Exactly solvable pieces for the spin-3/2 Heisenberg model on an eight-coordinated hexagonal net, J = (3/4, 1)

Spins 3/2 sit on an infinite eight-coordinated hexagonal net. Its 3D cell has three sites (A1 to A3), and A2(0,1,0) is A2 shifted by (0,1,0) cells. Each cell's twelve bonds form two symmetry classes:
class 1, J₁ = 3/4: A1–A2, A1–A2(0,1,0), A1–A3, A1–A3(1,1,0), A2–A3(0,0,1), A2–A3(1,0,1) (making a connected net)
class 2, J₂ = 1: A1–A2(−1,−1,0), A1–A2(1,2,0), A1–A3(−1,0,0), A1–A3(2,1,0), A2–A3(0,1,1), A2–A3(1,−1,1) (making separate nets)
H = Σ J Sᵢ·Sⱼ counts each bond once, with ħ = 1. Bound the ground-state energy per site, e.

Decimal bounds are rounded outwards (lower ones down, upper ones up). Gaps and percentages come from the printed numbers.

Let cₖ be the mean of ⟨S·S⟩ over class k. The classes have 2 and 2 bonds per site, so e = (3/2)c₁ + 2c₂. An operator inequality on a small piece, averaged over its symmetry copies, constrains c₁ and c₂ in any state. Minimizing e under such constraints gives a lower bound. A piece's sites are numbered as listed, and a sum of spins shares its letter with its quantum number.

Single bonds allow −15/4 ≤ c₁, c₂ ≤ 9/4, so e ≥ −105/8, with the optimum c = (−15/4, −15/4).

Stars.
(a) On the four-arm star {A1, A3(−1,0,0), A2(−1,−1,0), A2(1,2,0), A3(2,1,0)}, K = S₂+S₃+S₄+S₅ and T = S₁+K give S₁·K = (1/2)T(T+1) − (1/2)K(K+1) − 15/8, with minimum −21/2 at (K, T) = (6, 9/2) (next −9 at (5, 7/2), then −15/2 at (4, 5/2)). Its four bonds of class 2 give 4c₂ ≥ −21/2, which the last optimum's −15 violates.
(b) On the eight-arm star {A1, A2, A3, A2(0,1,0), A3(−1,0,0), A2(−1,−1,0), A3(1,1,0), A2(1,2,0), A3(2,1,0)}, K = S₂+…+S₉ and T = S₁+K give S₁·K = (1/2)T(T+1) − (1/2)K(K+1) − 15/8, with minimum −39/2 at (K, T) = (12, 21/2) (next −18 at (11, 19/2), then −33/2 at (10, 17/2)). Its bonds 1–2, 1–3, 1–4, 1–7 (class 1) and 1–5, 1–6, 1–8, 1–9 (class 2) give 4c₁ + 4c₂ ≥ −39/2, which the last optimum's −30 violates.
By (a) and (b), e = (1/8)(4c₂) + (3/8)(4c₁ + 4c₂) ≥ −21/16 − 117/16 = −69/8, now at c = (−9/4, −21/8).

Complete multipartite pieces.
(c) On the square {A1, A1(1,0,0), A3, A3(2,1,0)} (opposite corners first), K = S₁+S₂, L = S₃+S₄ and T = K+L give K·L = (1/2)T(T+1) − (1/2)L(L+1) − (1/2)K(K+1), with minimum −12 at (K, L, T) = (3, 3, 0) (next −11 at (3, 3, 1)). Its bonds 1–3, 2–4 (class 1) and 1–4, 2–3 (class 2) give 2c₁ + 2c₂ ≥ −12, which the last optimum's −39/4 satisfies.
They gain nothing, as c = (−9/4, −21/8) still satisfies all 3 inequalities kept for these pieces. The others are 3c₁ + c₂ ≥ −12, from equal weights on the square {A1, A1(1,1,0), A2, A3(1,1,0)} (opposite corners first); and 4c₁ + 2c₂ ≥ −33/2, from equal weights on the complete bipartite graph of 2 + 3 sites {A1, A1(1,1,0), A2, A3(1,1,0), A2(1,2,0)}.

Trial states give upper bounds.
Put A2 and A3 down and A1 up, reversing with each step along the third axis. Then 6 of 6 and 6 of 6 bonds are antiparallel, so c = (−9/4, −9/4) and e ≤ −63/8 = −7.875.
On each antiparallel bond, with i up and j down, now apply exp(−2iθ SˣᵢSʸⱼ), and write s = sin θ, u = cos θ. These gates commute, and a partner of spin S shortens a site's mean spin by u^(2S). Summing 2S over a site's partners gives m = 24. With g = uᵐ⁻¹, a gated bond's ⟨S·S⟩ is multiplied by gᵢgⱼ + s(gᵢ + gⱼ):
  c₁ = −(9/4)u⁴⁶ − (9/2)su²³
  c₂ = −(9/4)u⁴⁶ − (9/2)su²³
At s = 0.04, c ≈ (−2.34536, −2.34536) and e ≤ −8.2087.

Each row keeps the pieces above it, except in the last column. Gaps run from the exact fractions above to the −8.2087 of the gated state, relative to its magnitude.
pieces added | inequalities kept for these pieces (the strongest for each left side) | e ≥ | gap | e ≥ from these and single bonds
single bonds | 4 | −13.1250 | 60% | −13.1250
stars | 7 | −8.6250 | 5.1% | −8.6250
complete multipartite pieces | 3 | −8.6250 | 5.1% | −10.8750
The last column also rests on:
  for complete multipartite pieces, e = (1/2)c₂ + (3/4)(2c₁ + 2c₂) ≥ −15/8 − 9 = −87/8
Of the inequalities kept in all rows together, five aren't printed above, as no bound in the table needs them.

So −8.6250 ≤ e ≤ −8.2087. The gated state leaves slack 1.1186 in (a) and 0.7371 in (b). Multiplied by 1/8 and 3/8, that is 34% and 66% of the gap of 0.4163. With e ≤ −8.2087, single bonds and the lettered inequalities force −3.083 ≤ c₁ ≤ −1.972; −2.625 ≤ c₂ ≤ −1.792.

Varying J₁ alone also uses:
  4c₁ ≥ −21/2, from equal weights on the four-arm star {A1, A2, A3, A2(0,1,0), A3(1,1,0)}
The bound is then a broken line:
J₁ | optimal c | e ≥
0 to 1 | (−9/4, −21/8) | −21/4 − (9/2)J₁
1 to 2 | (−21/8, −9/4) | −9/2 − (21/4)J₁